A ladder of bounds on the lowest ¹Σg⁺, ³Σu⁺ and ¹Σu⁺ levels of Li₂He⁶⁺ (line, R = 1 bohr)

Two electrons move in the continuum around fixed nuclei: Li(1), He and Li(2) lie on a line in that order, with spacing R, where R = 1. In atomic units Ĥ = h₁ + h₂ + 1/r₁₂, with h = −∇²/2 − 3/r_Li(1) − 2/r_He − 3/r_Li(2). Energies omit the nuclear repulsion, 2·6/1 + 9/2 = 16.5. The point group is D∞h, of whose rotations about the z axis only multiples of 45° are used to sort the states. In each of the sectors ¹Σg⁺ (totally symmetric), ³Σu⁺ (transforming like z) and ¹Σu⁺, the levels are E₀ ≤ E₁ ≤ …, with each multiplet counted once. Enclose E₀.

Bounds are rounded outwards (lower ones and ρ down, upper ones up). Percentage gaps come from the printed numbers.

The simplest bound unites the centres. With the hydrogen-like g_A = −∇²/2 − 8/r_A, h = (3/8)g_Li(1) + (1/4)g_He + (3/8)g_Li(2), so dropping the repulsion and filling each g's shells gives at least −64 for singlets (1s²) and −40 for triplets (1s 2s). The states of h below −1.46 are counted by the eigenvalues above 1 of its Birman–Schwinger kernel. Expanding that in 1950 Sturmians, with a bound on the rest, shows that eigenvalue number 32 is at most 0.972, so there are only 31: 6×σg + 5×σu + 4×πu + 2×πg + 2×δg + δu + φu. Gaussian orbitals |i⟩ approximate those, and πu + 2×σg + πg + 2×σu + δg more allow for correlation. Bounds on their residuals prove h ≥ Σ eᵢ|i⟩⟨i| − 1.46(1 − P), where P projects on all 41. These are the main ones used below, with their radius about the centre of charge, their mean inverse distance from each kind of centre (which shows where they sit) and their e:

orbital | √⟨r²⟩ | ⟨1/r_Li(1)⟩ | ⟨1/r_He⟩ | e
1σg | 0.894 | 1.48 | 1.65 | −8.656
1σu | 1.08 | 1.82 | 1.05 | −7.943
2σg | 0.989 | 1.39 | 1.89 | −5.990
3σg | 1.7 | 0.68 | 0.79 | −3.591
2σu | 2.1 | 0.70 | 0.64 | −3.164

¹Σg⁺ has 8·9/2 (σg⊗σg) + 7·8/2 (σu⊗σu) + 5·6/2 (πu⊗πu) + 3·4/2 (πg⊗πg) + 3·4/2 (δg⊗δg) + 1·2/2 (δu⊗δu) + 1·2/2 (φu⊗φu) = 93 configurations. ³Σu⁺ has 8·7 (σg⊗σu) + 5·3 (πu⊗πg) + 3·1 (δg⊗δu) = 74 configurations. ¹Σu⁺ has 8·7 (σg⊗σu) + 5·3 (πu⊗πg) + 3·1 (δg⊗δu) = 74 configurations. Without repulsion a configuration has its bare energy, the sum of its e. A state with an electron outside P is only known to lie above −8.656 − 1.46 = −10.116, a ceiling on every bound from these orbitals. Bazley's projection restores part of the repulsion: by Cauchy–Schwarz, 1/r₁₂ is at least the operator that is (Q r₁₂ Q)⁻¹ on a set Q of configurations and 0 elsewhere, so that replacement lowers every level.

Alone in Q, a configuration is lifted by 1/⟨r₁₂⟩, which is less than its true ⟨1/r₁₂⟩, while the others stay at their bare energies. The lowest few are:

sector | configuration | bare | ⟨r₁₂⟩ | bare + 1/⟨r₁₂⟩ | ⟨1/r₁₂⟩
¹Σg⁺ | (1σg)² | −8.656 − 8.656 = −17.312 | 1.133 | −16.43 | 1.23
¹Σg⁺ | (1σu)² | −7.943 − 7.943 = −15.886 | 1.329 | −15.13 | 1.26
¹Σg⁺ | 1σg 2σg | −8.656 − 5.990 = −14.646 | 1.111 | −13.75 | 1.47
¹Σg⁺ | 1σg 3σg | −8.656 − 3.591 = −12.247 | 1.808 | −11.69 | 0.715
³Σu⁺ | 1σg 1σu | −8.656 − 7.943 = −16.599 | 1.692 | −16.01 | 0.664
³Σu⁺ | 1σu 2σg | −7.943 − 5.990 = −13.933 | 1.563 | −13.29 | 0.804
³Σu⁺ | 1σg 2σu | −8.656 − 3.164 = −11.820 | 2.072 | −11.34 | 0.596
³Σu⁺ | 1σu 3σg | −7.943 − 3.591 = −11.534 | 1.914 | −11.01 | 0.609
¹Σu⁺ | 1σg 1σu | −8.656 − 7.943 = −16.599 | 0.8121 | −15.37 | 1.67
¹Σu⁺ | 1σu 2σg | −7.943 − 5.990 = −13.933 | 1.045 | −12.98 | 1.39
¹Σu⁺ | 1σg 2σu | −8.656 − 3.164 = −11.820 | 2.053 | −11.33 | 0.687
¹Σu⁺ | 1σu 3σg | −7.943 − 3.591 = −11.534 | 1.905 | −11.01 | 0.668

With Q made of all configurations of the lowest orbitals (29 s in all), each sector's first two levels are bounded as follows:

orbitals | size of Q in ¹Σg⁺ | E₀ ≥ | E₁ ≥ | size of Q in ³Σu⁺ | E₀ ≥ | E₁ ≥ | size of Q in ¹Σu⁺ | E₀ ≥ | E₁ ≥
1 | 1 | −16.430 | −15.886 | 0 | −16.599 | −13.933 | 0 | −16.599 | −13.933
2 | 2 | −16.382 | −14.940 | 1 | −16.008 | −13.933 | 1 | −15.368 | −13.933
3 | 4 | −16.359 | −14.873 | 2 | −15.975 | −13.234 | 2 | −15.321 | −12.878
5 | 5 | −16.353 | −14.870 | 2 | −15.975 | −13.234 | 2 | −15.321 | −12.878
8 | 9 | −16.341 | −14.861 | 4 | −15.972 | −13.233 | 4 | −15.303 | −12.876
12 | 16 | −16.338 | −14.840 | 9 | −15.967 | −13.209 | 9 | −15.277 | −12.857
18 | 29 | −16.333 | −14.835 | 18 | −15.966 | −13.193 | 18 | −15.267 | −12.819
31 | 54 | −16.331 | −14.826 | 40 | −15.964 | −13.183 | 40 | −15.255 | −12.803
36 | 69 | −16.321 | −14.806 | 52 | −15.963 | −13.179 | 52 | −15.231 | −12.784
41 | 93 | −16.313 | −14.770 | 74 | −15.958 | −13.150 | 74 | −15.183 | −12.719

For a normalized ψ of K symmetrized correlated Gaussians, λ = ⟨Ĥ⟩ is an upper bound and r = (Ĥ − λ)ψ is the residual. If λ < ρ ≤ E₁, then (Ĥ − E₀)(Ĥ − ρ) ≥ 0, which gives Temple's E₀ ≥ λ − ‖r‖²/(ρ − λ). Even with half its kinetic energy, h is certified to stay above −14.4. So with T the electrons' kinetic energy and any s > 0, Ĥ + c ≥ (T + s)/2 for c = 28.8 + s/2. Dividing the product by Ĥ + c discounts the residual's short wavelengths, and gives the weighted bound E₀ ≥ λ − μ(ρ + c)/(ρ − λ) for a certified μ ≥ 2⟨r|(T + s)⁻¹|r⟩. Both norms are rounded up far enough to cover the rounding of λ.

¹Σg⁺ has ρ = −14.77, s = 5 and c = 31.3:

K | λ | ‖r‖² | μ | Temple's bound | weighted bound | seconds
4 | −16.023 | 34.3 | 0.504 | −43.4 | −22.672 | 0.2
8 | −16.222 | 20.5 | 0.116 | −30.4 | −17.543 | 0.5
16 | −16.266 | 11.3 | 0.0275 | −23.82 | −16.570 | 1.1
32 | −16.2764 | 5.87 | 0.00410 | −20.18 | −16.3214 | 2.5
64 | −16.27784 | 1.91 | 0.000355 | −17.55 | −16.28174 | 6.6
128 | −16.277958 | 0.712 | 2.52×10⁻⁵ | −16.751 | −16.278235 | 21
256 | −16.2779658 | 0.344 | 3.03×10⁻⁶ | −16.507 | −16.2779991 | 78

In the last row ρ − λ = 1.5079658, so the weighted bound subtracts 3.03×10⁻⁶·16.53/1.5079658 ≤ 0.0000333.

³Σu⁺ has ρ = −13.15, s = 5 and c = 31.3:

K | λ | ‖r‖² | μ | Temple's bound | weighted bound | seconds
4 | −15.823 | 29.2 | 0.230 | −26.8 | −17.385 | 0.2
8 | −15.925 | 18.8 | 0.0564 | −22.70 | −16.294 | 0.5
16 | −15.9467 | 8.82 | 0.0108 | −19.11 | −16.0168 | 1.1
32 | −15.95063 | 3.75 | 0.00137 | −17.29 | −15.95951 | 2.5
64 | −15.951147 | 1.45 | 0.000105 | −16.469 | −15.951828 | 6.9
128 | −15.9511832 | 0.565 | 8.86×10⁻⁶ | −16.153 | −15.9512407 | 22
256 | −15.9511858 | 0.318 | 1.70×10⁻⁶ | −16.065 | −15.9511969 | 78

In the last row ρ − λ = 2.8011858, so the weighted bound subtracts 1.70×10⁻⁶·18.15/2.8011858 ≤ 0.0000111.

¹Σu⁺ has ρ = −12.719, s = 5 and c = 31.3:

K | λ | ‖r‖² | μ | Temple's bound | weighted bound | seconds
4 | −14.915 | 27.7 | 0.289 | −27.6 | −17.361 | 0.2
8 | −15.038 | 16.5 | 0.0944 | −22.16 | −15.795 | 0.5
16 | −15.073 | 11.0 | 0.0211 | −19.75 | −15.240 | 1.2
32 | −15.0810 | 4.33 | 0.00334 | −16.92 | −15.1073 | 2.4
64 | −15.08224 | 2.08 | 0.000327 | −15.963 | −15.08482 | 7.1
128 | −15.082353 | 0.617 | 2.12×10⁻⁵ | −15.344 | −15.082520 | 21
256 | −15.0823591 | 0.297 | 3.15×10⁻⁶ | −15.209 | −15.0823839 | 81

In the last row ρ − λ = 2.3633591, so the weighted bound subtracts 3.15×10⁻⁶·18.581/2.3633591 ≤ 0.0000248.

Here are the lower bounds together. In brackets is each one's gap to the best upper bound, relative to the ionization energy (the ion's ground energy, from a separate trial function, less this level's upper bound: −8.655 + 16.277 = 7.622 for ¹Σg⁺, −8.655 + 15.951 = 7.296 for ³Σu⁺, −8.655 + 15.082 = 6.427 for ¹Σu⁺).

method | ¹Σg⁺ | ³Σu⁺ | ¹Σu⁺
united centres | −64 (626%) | −40 (330%) | −64 (761%)
bare | −17.312 (14%) | −16.599 (8.9%) | −16.599 (24%)
Bazley, one configuration | −16.430 (2.0%) | −16.008 (0.78%) | −15.368 (4.4%)
Bazley, 41 orbitals | −16.313 (0.46%) | −15.958 (0.093%) | −15.183 (1.6%)
Temple | −16.507 (3.0%) | −16.065 (1.6%) | −15.209 (2.0%)
weighted | −16.2779991 (0.00044%) | −15.9511969 (0.00015%) | −15.0823839 (0.00039%)
E₀ ∈ | [−16.2779991, −16.2779658] | [−15.9511969, −15.9511858] | [−15.0823839, −15.0823591]

³Σu⁺ − ¹Σg⁺ is in [0.3267689, 0.3268133], and the first row whose bound on ³Σu⁺ proves that order is "Bazley, one configuration". ¹Σu⁺ − ¹Σg⁺ is in [1.1955819, 1.1956400], and the first row whose bound on ¹Σu⁺ proves that order is "Bazley, one configuration". Adding 16.5 for the centres puts ¹Σg⁺ above 0.222, at least 9.222 above separated ground-state Li²⁺ + Li²⁺ + He²⁺ (−9/2 − 9/2 = −9). Adding 16.5 for the centres puts ³Σu⁺ above 0.548, at least 9.548 above separated ground-state Li²⁺ + Li²⁺ + He²⁺. The lowest triplet is ³Σu⁺, as the same methods give ³Σg⁺ ≥ −13.785, ³Πu ≥ −12.396, ³Πg ≥ −11.735 and at least −10.831 in every other sector. The last trial functions have these means, which are not bounds (Σ runs over the electrons, and equivalent centres are averaged):

state | kinetic energy | r₁₂ | 1/r₁₂ | Σ1/r_Li(1) | Σ1/r_He
¹Σg⁺ | 7.316 | 1.47 | 0.871 | 3.078 | 2.998
³Σu⁺ | 8.680 | 1.76 | 0.628 | 3.355 | 2.566
¹Σu⁺ | 7.675 | 0.957 | 1.369 | 3.047 | 2.924